Rydberg blockade on a 10-site fragment of the face-centred cubic lattice, at detuning Δ = 1

Among 10 atoms, the blockaded pairs are 1–3, 2–6, 3–5, 3–7, 3–9, 4–5, 4–6, 4–7, 4–8, 4–10, 5–7, 5–9, 5–10, 6–8, 6–10, 7–9, 7–10, 8–10. No such pair may be doubly excited. In units of half the Rabi frequency, H = −Σ σˣᵢ − Δk on the allowed configurations, where k counts excited atoms and Δ = 1. Bound the lowest energy E₀.

Bounds, including those on Hψ/ψ, ⟨k⟩ and the cliques' levels, are rounded outwards (lower ones down, upper ones up). Widths come from the printed bounds.

Keeping the blockade only inside the cliques {1}, {2}, {3,5,7,9}, {4,6,8,10} enlarges the space, which can only lower the energy. Each clique is then a superatom whose drive grows as √size, with lowest level −(1 + √(1 + 4×4))/2 > −2.562 and −(1 + √(1 + 4×1))/2 > −1.619, so E₀ ≥ −2×2.562 − 2×1.619 = −8.362.

Off-diagonal elements are ≤ 0, so E₀ ≥ min Hψ/ψ for any ψ > 0 (Barta). The N(k) configurations with k excitations leave at most F(k) atoms free to be excited. Take ψ = 0.77ᵏ. Then Hψ/ψ (last column) is lowest for an excited set that leaves the most free:
k | N | such a set | its free atoms | F | −k/0.77 − k − 0.77F ≥
0 | 1 | {} | {1…10} | 10 | −7.7
1 | 10 | {1} | {2,4…10} | 8 | −8.46
2 | 27 | {1,2} | {4,5,7,8,9,10} | 6 | −9.22
3 | 22 | {1,2,8} | {5,7,9} | 3 | −9.21
4 | 5 | {1,2,4,9} | {} | 0 | −9.2
So this ψ gives E₀ ≥ −9.22. From above, ψ = 1ᵏ weights the rows by N×1ᵏ ≈ 1, 10, 27, 22, 5. The unrounded weights give ⟨k⟩ ≥ 2.307, so E₀ ≤ −(1 + 2/1)⟨k⟩ ≤ −6.92.

Now let ψ be any function of k. Barta gives E₀ ≥ −9.1 if every ratio r(k) = ψ(k+1)/ψ(k) has F(k)r(k) ≤ 9.1 − k − k/r(k−1). Rounding each down:
  r(0) = 9.1/10 → 0.91
  r(1) = (9.1 − 1 − 1/0.91)/8 → 0.875
  r(2) = (9.1 − 2 − 2/0.875)/6 → 0.802
  r(3) = (9.1 − 3 − 3/0.802)/3 → 0.786
and finally 9.1 − 4 − 4/0.786 ≈ 0.011 ≥ 0. This is a tridiagonal eigenproblem with squared off-diagonals (k+1)F(k) = 10, 16, 18, 12. Rayleigh's upper bound replaces F(k) by its mean (k+1)N(k+1)/N(k), giving 10, 2²×27/10 ≈ 10.8, 3²×22/27 ≈ 7.33, 4²×5/22 ≈ 3.64.

Or each excited atom brings its own factor:
atoms | neighbours | factor | true occupation ≈
1, 2 | 1: {3} | 1.37 | 0.68
8, 9 | 8: {4,6,10} | 0.91 | 0.39
3, 6 | 3: {1,5,7,9} | 0.35 | 0.02
4, 5, 7, 10 | 4: {5,6,7,8,10} | 0.69 | 0.11
Of the 65 configurations, none is worse than the first of these three:
  {1,2} excited, {4,5,7,8,9,10} free: −2 − 2/1.37 − 4×0.69 − 2×0.91 ≥ −8.040
  {2,3,4} excited, none free: −3 − 1/1.37 − 1/0.35 − 1/0.69 ≥ −8.037
  {1} excited, {2,4…10} free: −1 − 1/1.37 − 1.37 − 4×0.69 − 0.35 − 2×0.91 ≥ −8.030
So E₀ ≥ −8.040, against −9.22 with one factor.

Barta's and Rayleigh's bounds, each optimized separately, with parameters counted after symmetry and widths relative to the 3.5399 that driving provably gains below −4:
  ψ(k), from the two tridiagonal eigenvalues (4 parameters): [−9.0967, −6.9976], 59%
  a factor per excited atom (4 parameters): [−8.0148, −7.5107], 14%
  × a function of k (7 parameters): [−7.8392, −7.5149], 9.2%
  × a factor per free atom (9 parameters): [−7.6281, −7.5371], 2.6%
  × second-neighbour pair factors (11 parameters): [−7.6164, −7.5375], 2.2%
  eigenvector (all 65 configurations): [−7.5400, −7.5399]

Eigenvectors also give E₀ ≥ −6.9143 at Δ = 0.75 and −8.2151 at 1.25. By concavity in Δ, the ground state's ⟨k⟩ lies between 4(7.5399 − 6.9143) = 2.5024 and 4(8.2151 − 7.5399) = 2.7008.